One hole at infinite repulsion on a graph of seven sites and nine bonds

Six electrons, at most one to a site, move with the hopping T for each spin, whose one-particle matrix is also called T. For this Hamiltonian H, enclose the lowest eigenvalue E₀, and compare it with the fully polarized states, for
  (a) T = −(c₁†c₂ + c₂†c₃ + c₂†c₄ + 2c₂†c₅ + c₃†c₄ + c₄†c₆ + c₅†c₆ + c₅†c₇ + 2c₆†c₇ + h.c.)
  (b) T = −(3c₁†c₂ + c₂†c₃ + c₂†c₄ + c₂†c₅ + c₃†c₄ + c₄†c₆ + c₅†c₆ + 3c₅†c₇ + 3c₆†c₇ + h.c.)
  (c) T = −(c₁†c₂ + c₂†c₃ + c₂†c₄ + 3c₂†c₅ + 2c₃†c₄ + c₄†c₆ + c₅†c₆ + c₅†c₇ + 3c₆†c₇ + h.c.)

Bounds are rounded outwards (lower ones down, upper ones up). Percentages come from the rounded numbers as printed.

(a) Split a state by the hole's site. Each hop maps one part unitarily onto another, so by Cauchy–Schwarz the energy is at least that of one particle whose amplitudes are the parts' norms, with every hopping negative (Nagaoka). For a positive vector, the least ratio of image to vector bounds that matrix from below. The negative hoppings map (6, 19, 9, 13, 20, 18, 16) to (−19, −68, −32, −46, −72, −65, −56), so E₀ ≥ −65/18 ≥ −3.6112.

Among polarized electrons the hole moves with −T. For the hole's amplitudes x in a polarized state, xᵀ(3 − T)x = (1/3)(3x₁ + x₂)² + (1/3)(x₂ + 3x₃ + x₄)² + (1/3)(x₅ + 2x₆ + 3x₇)² + (1/15)(3x₄ + x₅ + 5x₆)² + (1/21)(7x₂ + 2x₄ + 6x₅)² + (1/1085)(−27x₄ + 31x₅)² + (112/93)x₄², so no polarized state lies below −3.

Pair the electrons instead, in singlets (i,j) = (c†ᵢ↑c†ⱼ↓ + c†ⱼ↑c†ᵢ↓)/√2, and add up one pairing for each site of the hole:
hole | singlets | amplitude a
1 | (2,4)(3,6)(5,7) | −1
2 | (1,4)(3,6)(5,7) | −2
3 | (1,4)(2,6)(5,7) | −1
4 | (1,6)(2,3)(5,7) | 2
5 | (1,4)(2,3)(6,7) | 4
6 | (1,4)(2,3)(5,7) | 5
7 | (1,4)(2,3)(5,6) | 5
A hop moves one end of a singlet, and each loop of 2k sites by which two pairings differ gives their overlap a factor (−½)ᵏ⁻¹. The hops have the overlaps 1 on 1–2, 2–3, 4–6, 5–6, 5–7, 6–7; −1/2 on 2–4, 2–5, 3–4. So ⟨H⟩ = −2Σ |Tᵢⱼ|·overlap·aᵢaⱼ/Σ aᵢ² = −2(2 + 2 + 2 + 8 + 1 + 10 + 20 + 20 + 50)/76 = −115/38 ≤ −3.0263, and no ground state is fully polarized.

Hence −3.6112 ≤ E₀ ≤ −3.0263, a gap of 19% of the trial energy's depth below the spectrum's mean (at 0). Numerically (uncertified) E₀ ≈ −3.4877, so the upper bound has 79% of the slack.

(b) The negative hoppings map (6, 10, 4, 7, 21, 21, 25) to (−30, −50, −17, −35, −106, −103, −126), so E₀ ≥ −106/21 ≥ −5.0477.

For the hole's amplitudes x in a polarized state, xᵀ(4 − T)x = (1/4)(4x₁ + 3x₂)² + (1/4)(x₂ + 4x₃ + x₄)² + (1/4)(3x₅ + 3x₆ + 4x₇)² + (1/24)(6x₂ + 3x₄ + 4x₅)² + (1/28)(4x₄ − 5x₅ + 7x₆)² + (1/336)(9x₄ + 8x₅)² + (41/16)x₄², so no polarized state lies below −4.

Pair the electrons instead:
hole | singlets | amplitude a
1 | (2,5)(3,4)(6,7) | 1
2 | (1,5)(3,4)(6,7) | 2
3 | (1,5)(2,4)(6,7) | 0
4 | (1,2)(3,6)(5,7) | 1
5 | (1,2)(3,4)(6,7) | 5
6 | (1,2)(3,4)(5,7) | 5
7 | (1,2)(3,4)(5,6) | 6
The hops have the overlaps 1 on 1–2, 2–3, 2–5, 4–6, 5–6, 5–7, 6–7; 1/4 on 2–4, 3–4. So ⟨H⟩ = −2(6 + 1/2 + 10 + 5 + 25 + 90 + 90)/92 = −453/92 ≤ −4.9239, and no ground state is fully polarized.

Hence −5.0477 ≤ E₀ ≤ −4.9239, a gap of 2.5% of the trial energy's depth below the spectrum's mean (at 0). Numerically E₀ ≈ −4.9690, so the lower bound has 64% of the slack.

(c) The negative hoppings map (6, 23, 12, 15, 24, 21, 19) to (−23, −105, −53, −68, −109, −96, −87), so E₀ ≥ −87/19 ≥ −4.5790.

For the hole's amplitudes x in a polarized state, xᵀ(4 − T)x = (1/4)(4x₁ + x₂)² + (1/4)(x₂ + 4x₃ + 2x₄)² + (1/4)(x₅ + 3x₆ + 4x₇)² + (1/12)(x₂ + 6x₄ + 2x₆)² + (1/60)(12x₂ + 15x₅ + x₆)² + (1/1260)(−11x₂ + 42x₆)² + (58/63)x₂², so no polarized state lies below −4.

Pair the electrons instead:
hole | singlets | amplitude a
1 | (2,5)(3,4)(6,7) | 1
2 | (1,5)(3,4)(6,7) | 4
3 | (1,5)(2,4)(6,7) | 2
4 | (1,5)(2,3)(6,7) | 2
5 | (1,2)(3,4)(6,7) | 4
6 | (1,2)(3,4)(5,7) | 3
7 | (1,2)(3,4)(5,6) | 3
The hops have the overlaps 1 on 1–2, 2–3, 2–4, 2–5, 3–4, 5–6, 5–7, 6–7; 1/4 on 4–6. So ⟨H⟩ = −2(4 + 8 + 8 + 48 + 8 + 3/2 + 12 + 12 + 27)/59 = −257/59 ≤ −4.3559, and no ground state is fully polarized.

Hence −4.5790 ≤ E₀ ≤ −4.3559, a gap of 5.1% of the trial energy's depth below the spectrum's mean (at 0). Numerically E₀ ≈ −4.4539, so the lower bound has 56% of the slack.